The ground-state spin of spins 1/2 and 5/2 on a polyhedron of 13 triangles and 1 nonagon

Sites 1, 2, 4, 5, 7, 8 have spin s = 1/2; sites 3, 6, 9, 10, 11, 12 have spin s = 5/2. H = Σ J Sᵢ·Sⱼ over 24 bonds:
J = 3 on 3–11, 3–12, 6–10, 6–12, 9–10, 9–11, 10–11, 10–12, 11–12
J = 2 on 1–2, 4–5, 7–8
J = −1 on 1–9, 1–11, 2–3, 2–11, 3–4, 4–12, 5–6, 5–12, 6–7, 7–10, 8–9, 8–10
Without diagonalizing, which total spin from 0 to 18 has the least energy E(S)? M is the total Sᶻ.

Bounds are rounded outwards (lower ones down, upper ones up). Differences and the percentage come from the printed bounds.

Lieb–Mattis fails on the loop 1–2–11–1, with its 1 antiferromagnetic bond. A best collinear state turns 2, 3, 4, 7, 10 down and frustrates 2–11, 4–12, 6–7, 6–12, 8–10, 9–11, 11–12, for an energy −185.25 + 2×61.25 = −62.75 and |M| = 5. Others tie with it at |M| = 0.

S(A) sums the spins on the sites A, and a ⊗ b → c gives the sizes of two spins and of their sum. In a coupled state Sᵢ acts as gᵢS(A) (projection theorem), with g = 1 at first. Joining A to B adds the energy K times the product S(A)·S(B), where K = Σ J gᵢgⱼ over the bonds between them:
  Align S(3,10) to 5: g = 1/2.
  Align S(6,11) to 5: g = 1/2.
  Align S(9,12) to 5: g = 1/2.
  S₇ with S₈, 1/2 ⊗ 1/2 → 0: product (0 − 0.75 − 0.75)/2 = −0.75, K = 2, energy −1.5.
  S₄ with S₅, 1/2 ⊗ 1/2 → 0: product (0 − 0.75 − 0.75)/2 = −0.75, K = 2, energy −1.5.
  S₁ with S₂, 1/2 ⊗ 1/2 → 0: product (0 − 0.75 − 0.75)/2 = −0.75, K = 2, energy −1.5.
  S(3,10) with S(6,11), 5 ⊗ 5 → 5: product (30 − 30 − 30)/2 = −15, K = 3×3×(1/2)×(1/2) = 2.25, energy −33.75; g scales by 1/2 and 1/2.
  S(3,6,10,11) with S(9,12), 5 ⊗ 5 → 0: product (0 − 30 − 30)/2 = −30, K = 6×3×(1/4)×(1/2) = 2.25, energy −67.5.
So min E ≤ −3×1.5 − 33.75 − 67.5 = −105.75, with S = 0. A matrix-product state certifies E(0) ≤ −110.85. Any sector with a lower bound above that is out.

Split H − 15.4M into solvable pieces, whose minima add up to a lower bound. M′ is a piece's own M:
  2 S₁·S₂ − 14.9M′ is least at 1/2 ⊗ 1/2 → 1: 2×0.25 − 14.9×1 = −14.4; likewise S₄·S₅ and S₇·S₈
  −S₁·S₉ is least at 1/2 ⊗ 5/2 → 3: −1.25; likewise S₂·S₃, S₃·S₄, S₅·S₆, S₆·S₇ and S₈·S₉
  −S₁·S₁₁ is least at 1/2 ⊗ 5/2 → 3: −1.25; likewise S₂·S₁₁, S₄·S₁₂, S₅·S₁₂, S₇·S₁₀ and S₈·S₁₀
  0.8 S₁₀·S(6,9) − 4.4M′ is least at 5/2 ⊗ 5 → 9/2: 0.8×(−7) − 4.4×(9/2) = −25.4; likewise S₁₁·S(3,9) and S₁₂·S(3,6)
  1.1 S(3,11,12)² − 5.5M′ is least at spin 3/2: 1.1×3.75 − 5.5×(3/2) = −4.125; likewise S(6,10,12)² and S(9,10,11)²
  0.4 S(10,11,12)² is least at spin 1/2: 0.4×0.75 = 0.3
Bonds in several pieces get their full J: 2.2 + 0.8 = 3 on 3–11, 10–11 (and bonds equivalent by symmetry). The pieces' fields total 14.9 on 1, 2, 4, 5, 7, 8; 5.5 + 2×4.4 = 14.3 on 3, 6, 9; 2×5.5 + 4.4 = 15.4 on 10, 11, 12. The field missing on single spins costs at most 6×0.5×(1/2) + 3×1.1×(5/2) = 9.75. Subtract the squares' s(s+1) terms, 97.125. The sum is −3×14.4 − 6×1.25 − 6×1.25 − 3×25.4 − 3×4.125 + 0.3 − 9.75 − 97.125 = −253.35, so at M = S, E(S) ≥ −253.35 + 15.4S. That reaches −110.85 at S ≈ 9.25, and excludes S ≥ 10.

A moment bound minimizes ⟨H⟩ requiring only ⟨O†O⟩ ≥ 0 for spin polynomials O of a given degree (at degree 3, scalars and vectors on connected sites), and that S² acts as S(S+1) in the moments used. Optimality adds two facts about a sector's lowest state: ⟨[H, Sᵢ·Sⱼ×Sₖ]⟩ = 0, and ⟨[O, [H, O]]⟩ ≥ 0 for O = Σ c Sᵢ·Sⱼ. Certified bounds on E(S) (costs are for S = 0), with a dash where one wasn't run:
S | multiplets | degree 1 (14 moments, <0.1 s) ≥ | degree 2 (343, 0.3 s) ≥ | + optimality (343, 0.6 s) ≥ | + degree 3 (2236, 9 s) ≥ | trial ≤
0 | 6340 | −136.88 | −112.43 | −112.06 | −111.02 | −110.85
1 | 18,168 | −136.66 | −112.96 | −112.43 | −111.04 | −110.29
2 | 27,640 | −136.19 | −113.18 | −112.43 | −110.71 | −109.59
3 | 33,752 | −135.41 | −112.66 | −111.79 | −109.88 | −108.55
4 | 36,120 | −134.24 | −111.38 | −110.49 | – | –
5 | 34,985 | −132.62 | −109.37 | – | – | –
6 | 31,123 | −130.47 | −106.37 | – | – | –
7 | 25,620 | −127.70 | −101.54 | – | – | –
8 | 19,572 | −124.17 | −94.00 | – | – | –
9 | 13,860 | −119.60 | −83.38 | – | – | –
The spins not listed are already excluded.

Degree 1 removes none; degree 2 removes S = 5 to 9; optimality removes S = 4; degree 3 removes S = 2 and 3. E(0) is enclosed to 0.17 (0.15% of 110.85). The bounds don't decide between S = 0 and 1. The trial energy for S = 1 is 0.56 above that for 0, and E(1) is enclosed to 0.75.

Uncertified, symmetrized ⟨Sᵢ·Sⱼ⟩ at S = 0 in the last relaxation (trial state in brackets), for one bond of each symmetry class: −0.50 (−0.51) on 1–2, 0.78 (0.79) on 1–9, 0.18 (0.18) on 1–11, −4.07 (−4.03) on 3–11, −3.23 (−3.29) on 10–11.